Sobolev-type inequalities for a three-term power-law potential in three dimensions

(a) A particle in three dimensions has H = −∇² + V with V = 2r² + 2r − 4/r (ħ²/2m = 1). E₀ is its lowest energy with angular momentum ℓ = 2. Bound E₀ from below by integrals over the classically allowed region.
(b) As in (a), with V = 2r² + 2r − 10/r.
(c) As in (a), with V = 2r² + 2r − 16/r.

Bounds are rounded outwards (lower ones down, upper ones up), and integrals are rounded up. Gaps and percentages come from the rounded numbers as printed.

(a) Writing ψ = r²Yf(r), with Y a spherical harmonic, makes f a radial function in 7 dimensions, with ∇²f = f″ + 6f′/r and weight r⁶.

On the line, a well −v binds with energy at most κ², where κ^(2p − 1) = Cₚ∫vᵖ, C₁ = 1/2, C₂ = 3/16 and C₃ = 5/36 (Keller's sharp form of Sobolev's inequality). In the variable ln r, H ≥ μ says that the well r²(μ − V) binds with κ ≤ 5/2. V increases, so for μ = V(R) it is enough that Cₚ∫r^(2p − 1)(μ − V)ᵖ dr over (0, R) is at most (5/2)^(2p − 1).

With r = Rs, μ − V = a(1 − s²) + b(1 − s) + k(1/s − 1), where a = 2R², b = 2R and k = 4/R. Let Iₚ = ∫r^(2p − 1)(μ − V)ᵖ over (0, R).

I₁ = R²(a/4 + b/6 + k/2) = R⁴/2 + R³/3 + 2R. At R = 1.3, with each term rounded up, that is at most 1.429 + 0.733 + 2.6 = 4.762, within the allowed 5, so E₀ ≥ 2·1.3² + 2·1.3 − 4/1.3 = 1887/650 > 2.903.

I₂ = R⁴(a²/24 + 11ab/210 + ak/10 + b²/60 + bk/15 + k²/12) = R⁸/6 + 22R⁷/105 + R⁶/15 + 4R⁵/5 + 8R⁴/15 + 4R²/3. At R = 1.9, with each term rounded up, that is at most 28.31 + 18.73 + 3.14 + 19.81 + 6.96 + 4.82 = 81.77, within the allowed 250/3, so E₀ ≥ 2·1.9² + 2·1.9 − 4/1.9 = 8469/950 > 8.914.

I₃ = R⁶(a³/120 + 71a²b/4620 + 11a²k/420 + ab²/105 + abk/30 + 9ak²/280 + b³/504 + 3b²k/280 + 3bk²/140 + k³/60) = R¹²/15 + 142R¹¹/1155 + 8R¹⁰/105 + 137R⁹/315 + 8R⁸/15 + 6R⁷/35 + 36R⁶/35 + 24R⁵/35 + 16R³/15. At R = 1.91, with each term rounded up, that is at most 157.2 + 151.8 + 49.3 + 147.2 + 94.5 + 15.9 + 50 + 17.5 + 7.5 = 690.9, within the allowed 5625/8, so E₀ ≥ 2·1.91² + 2·1.91 − 4/1.91 > 9.021.

Upper bound. The mean energy of any trial state is at least E₀. The state f = e^(−a²r²/2) has ⟨rⁿ⁺²⟩/⟨rⁿ⟩ = (n + 7)/(2a²) and ⟨r⟩ = 16/(5√π·a), and kinetic energy 7a²/2. So ⟨H⟩ = 7a²/2 + 7/a² + 32/(5√π·a) − 64a/(15√π), which has a minimum near a = 1.38, and a = 7/5 gives E₀ ≤ 343/50 + 25/7 + 32/(7√π) − 448/(75√π) < 9.641.

So 9.021 ≤ E₀ ≤ 9.641, a gap of 9.3% of the kinetic energy (6.68). Numerically (uncertified) E₀ ≈ 9.6045. On the same scale the lower bounds 2.903, 8.914 and 9.021 miss it by 100%, 10% and 8.7%, and the upper by 0.55%.

(b) With r = Rs, μ − V = a(1 − s²) + b(1 − s) + k(1/s − 1), where a = 2R², b = 2R and k = 10/R.

I₁ = R²(a/4 + b/6 + k/2) = R⁴/2 + R³/3 + 5R. At R = 0.85, with each term rounded up, that is at most 0.262 + 0.205 + 4.25 = 4.717, within the allowed 5, so E₀ ≥ 2·0.85² + 2·0.85 − 10/0.85 = −29307/3400 > −8.62.

I₂ = R⁴(a²/24 + 11ab/210 + ak/10 + b²/60 + bk/15 + k²/12) = R⁸/6 + 22R⁷/105 + R⁶/15 + 2R⁵ + 4R⁴/3 + 25R²/3. At R = 1.69, with each term rounded up, that is at most 11.1 + 8.25 + 1.56 + 27.58 + 10.88 + 23.81 = 83.18, within the allowed 250/3, so E₀ ≥ 2·1.69² + 2·1.69 − 10/1.69 > 3.17.

I₃ = R⁶(a³/120 + 71a²b/4620 + 11a²k/420 + ab²/105 + abk/30 + 9ak²/280 + b³/504 + 3b²k/280 + 3bk²/140 + k³/60) = R¹²/15 + 142R¹¹/1155 + 8R¹⁰/105 + 67R⁹/63 + 4R⁸/3 + 3R⁷/7 + 45R⁶/7 + 30R⁵/7 + 50R³/3. At R = 1.72, with each term rounded up, that is at most 44.7 + 48 + 17.3 + 140.2 + 102.2 + 19.1 + 166.5 + 64.6 + 84.9 = 687.5, within the allowed 5625/8, so E₀ ≥ 2·1.72² + 2·1.72 − 10/1.72 = 95214/26875 > 3.54.

Upper bound. The state f = e^(−a²r²/2) has ⟨rⁿ⁺²⟩/⟨rⁿ⟩ = (n + 7)/(2a²) and ⟨r⟩ = 16/(5√π·a), and kinetic energy 7a²/2. So ⟨H⟩ = 7a²/2 + 7/a² + 32/(5√π·a) − 32a/(3√π), which has a minimum near a = 1.58, and a = 3/2 gives E₀ ≤ 63/8 + 28/9 + 64/(15√π) − 16/√π < 4.37.

So 3.54 ≤ E₀ ≤ 4.37, a gap of 9.3% of the kinetic energy (8.88). Numerically (uncertified) E₀ ≈ 4.150. On the same scale the lower bounds −8.62, 3.17 and 3.54 miss it by 144%, 11% and 6.9%, and the upper by 2.5%.

(c) With r = Rs, μ − V = a(1 − s²) + b(1 − s) + k(1/s − 1), where a = 2R², b = 2R and k = 16/R.

I₁ = R²(a/4 + b/6 + k/2) = R⁴/2 + R³/3 + 8R. At R = 0.6, with each term rounded up, that is at most 0.065 + 0.072 + 4.8 = 4.937, within the allowed 5, so E₀ ≥ 2·0.6² + 2·0.6 − 16/0.6 = −1856/75 > −24.747.

I₂ = R⁴(a²/24 + 11ab/210 + ak/10 + b²/60 + bk/15 + k²/12) = R⁸/6 + 22R⁷/105 + R⁶/15 + 16R⁵/5 + 32R⁴/15 + 64R²/3. At R = 1.45, with each term rounded up, that is at most 3.26 + 2.83 + 0.62 + 20.52 + 9.44 + 44.86 = 81.53, within the allowed 250/3, so E₀ ≥ 2·1.45² + 2·1.45 − 16/1.45 = −22791/5800 > −3.930.

I₃ = R⁶(a³/120 + 71a²b/4620 + 11a²k/420 + ab²/105 + abk/30 + 9ak²/280 + b³/504 + 3b²k/280 + 3bk²/140 + k³/60) = R¹²/15 + 142R¹¹/1155 + 8R¹⁰/105 + 533R⁹/315 + 32R⁸/15 + 24R⁷/35 + 576R⁶/35 + 384R⁵/35 + 1024R³/15. At R = 1.515, with each term rounded up, that is at most 9.8 + 11.9 + 4.9 + 71.2 + 59.3 + 12.6 + 199 + 87.6 + 237.4 = 693.7, within the allowed 5625/8, so E₀ ≥ 2·1.515² + 2·1.515 − 16/1.515 > −2.941.

Upper bound. Take f = φ = r^(3/5) e^(−21r/5), so that f′/φ = 3/(5r) − 21/5. Averaging over the normalized φ², ⟨rⁿ⁺¹⟩/⟨rⁿ⟩ = (5n + 41)/42, so ⟨1/r²⟩ = 49/31, ⟨1/r⟩ = 7/6, ⟨r⟩ = 41/42 and ⟨r²⟩ = 943/882. Then
  kinetic = ⟨441/25 − 126/(25r) + 9/(25r²)⟩ = 441/25 − 147/25 + 441/775 = 1911/155
  potential = ⟨2r² + 2r − 16/r⟩ = 943/441 + 41/21 − 56/3 = −6428/441
and E₀ ≤ 1911/155 − 6428/441 < −2.246.

So −2.941 ≤ E₀ ≤ −2.246, a gap of 5.6% of the kinetic energy (12.4). Numerically (uncertified) E₀ ≈ −2.2808. On the same scale the lower bounds −24.747, −3.930 and −2.941 miss it by 181%, 13% and 5.3%, and the upper by 0.28%.